Exactly solvable pieces for the spin-1/2 Heisenberg model on the doubled simple cubic lattice, J = (1, 1/4)

Spins 1/2 sit on the infinite doubled simple cubic lattice (two copies, or layers, joined site by site). Its 3D cell has two sites (A1, A2), and A1(1,0,0) is A1 shifted by (1,0,0) cells. Each cell's seven bonds form two symmetry classes:
class 1, J₁ = 1: A1–A1(1,0,0), A1–A1(0,1,0), A1–A1(0,0,1), A2–A2(1,0,0), A2–A2(0,1,0), A2–A2(0,0,1) (in a layer, making separate nets)
class 2, J₂ = 1/4: A1–A2 (rungs, making dimers)
H = Σ J Sᵢ·Sⱼ counts each bond once, with ħ = 1. Bound the ground-state energy per site, e.

Decimal bounds are rounded outwards (lower ones down, upper ones up). Gaps and percentages come from the printed numbers.

Let cₖ be the mean of ⟨S·S⟩ over class k. The classes have 3 and 1/2 bonds per site, so e = 3c₁ + (1/8)c₂. An operator inequality on a small piece, averaged over its symmetry copies, constrains c₁ and c₂ in any state. Minimizing e under such constraints gives a lower bound. A piece's sites are numbered as listed, and a sum of spins shares its letter with its quantum number.

Single bonds allow −3/4 ≤ c₁, c₂ ≤ 1/4, so e ≥ −75/32, with the optimum c = (−3/4, −3/4).

Stars.
(a) On the six-arm star {A1, A1(1,0,0), A1(−1,0,0), A1(0,1,0), A1(0,−1,0), A1(0,0,1), A1(0,0,−1)}, K = S₂+…+S₇ and T = S₁+K give S₁·K = (1/2)T(T+1) − (1/2)K(K+1) − 3/8, with minimum −2 at (K, T) = (3, 5/2) (next −3/2 at (2, 3/2), then −1 at (1, 1/2)). Its six bonds of class 1 give 6c₁ ≥ −2, which the last optimum's −9/2 violates.
(b) On the seven-arm star {A1, A2, A1(1,0,0), A1(−1,0,0), A1(0,1,0), A1(0,−1,0), A1(0,0,1), A1(0,0,−1)}, K = S₂+…+S₈ and T = S₁+K give S₁·K = (1/2)T(T+1) − (1/2)K(K+1) − 3/8, with minimum −9/4 at (K, T) = (7/2, 3) (next −7/4 at (5/2, 2), then −5/4 at (3/2, 1)). Its bonds 1–3, 1–4, 1–5, 1–6, 1–7, 1–8 (class 1) and 1–2 (class 2) give 6c₁ + c₂ ≥ −9/4, which the last optimum's −21/4 violates.
By (a) and (b), e = (3/8)(6c₁) + (1/8)(6c₁ + c₂) ≥ −3/4 − 9/32 = −33/32, now at c = (−1/3, −1/4).

Complete multipartite pieces.
(c) On the square {A1, A2(1,0,0), A2, A1(1,0,0)} (opposite corners first), K = S₁+S₂, L = S₃+S₄ and T = K+L give K·L = (1/2)T(T+1) − (1/2)L(L+1) − (1/2)K(K+1), with minimum −2 at (K, L, T) = (1, 1, 0) (next −1 at (1, 1, 1)). Its bonds 1–4, 2–3 (class 1) and 1–3, 2–4 (class 2) give 2c₁ + 2c₂ ≥ −2, which the last optimum's −7/6 satisfies.
They gain nothing, as c = (−1/3, −1/4) still satisfies both inequalities kept for these pieces. The other is 4c₁ ≥ −2, from equal weights on the square {A1, A1(1,1,0), A1(1,0,0), A1(0,1,0)} (opposite corners first).

Trial states give upper bounds.
Put A2 down and A1 up, reversing with each step along the first, second or third axis. Then 6 of 6 and 1 of 1 bonds are antiparallel, so c = (−1/4, −1/4) and e ≤ −25/32 = −0.78125.
On each antiparallel bond of class 1, with i up and j down, now apply exp(−2iθ SˣᵢSʸⱼ), and write s = sin θ, u = cos θ. These gates commute, and a partner of spin S shortens a site's mean spin by u^(2S). Summing 2S over a site's partners gives m = 6. With g = uᵐ⁻¹, a gated bond's ⟨S·S⟩ is multiplied by gᵢgⱼ + s(gᵢ + gⱼ), and any other's by u^(2S) for each partner that its ends don't share:
  c₁ = −(1/4)u¹⁰ − (1/2)su⁵
  c₂ = −(1/4)u¹²
At s = 0.17, c ≈ (−0.29489, −0.20966) and e ≤ −0.9108.

Each row keeps the pieces above it, except in the last column. Gaps run from the exact fractions above to the −0.9108 of the gated state, relative to its magnitude.
pieces added | inequalities kept for these pieces (the strongest for each left side) | e ≥ | gap | e ≥ from these and single bonds
single bonds | 4 | −2.3438 | 157% | −2.3438
stars | 5 | −1.0313 | 13% | −1.0313
complete multipartite pieces | 2 | −1.0313 | 13% | −1.5625
The last column also rests on:
  for complete multipartite pieces, e = (1/16)(2c₁ + 2c₂) + (23/32)(4c₁) ≥ −1/8 − 23/16 = −25/16
Of the inequalities kept in all rows together, three aren't printed above, as no bound in the table needs them.

So −1.0313 ≤ e ≤ −0.9108. The gated state leaves slack 0.2307 in (a) and 0.2710 in (b). Multiplied by 3/8 and 1/8, that is 72% and 28% of the gap of 0.1205. With e ≤ −0.9108, single bonds and the lettered inequalities force −0.334 ≤ c₁ ≤ −0.279; c₂ ≥ −0.572. Separable pairs have c₁ ≥ −1/4, so there are entangled bonds in class 1.

Varying J₂ alone needs no new inequality. The bound is then a broken line:
J₂ | optimal c | e ≥
0 to 1 | (−1/3, −1/4) | −1 − (1/8)J₂
1 to 2 | (−1/4, −3/4) | −3/4 − (3/8)J₂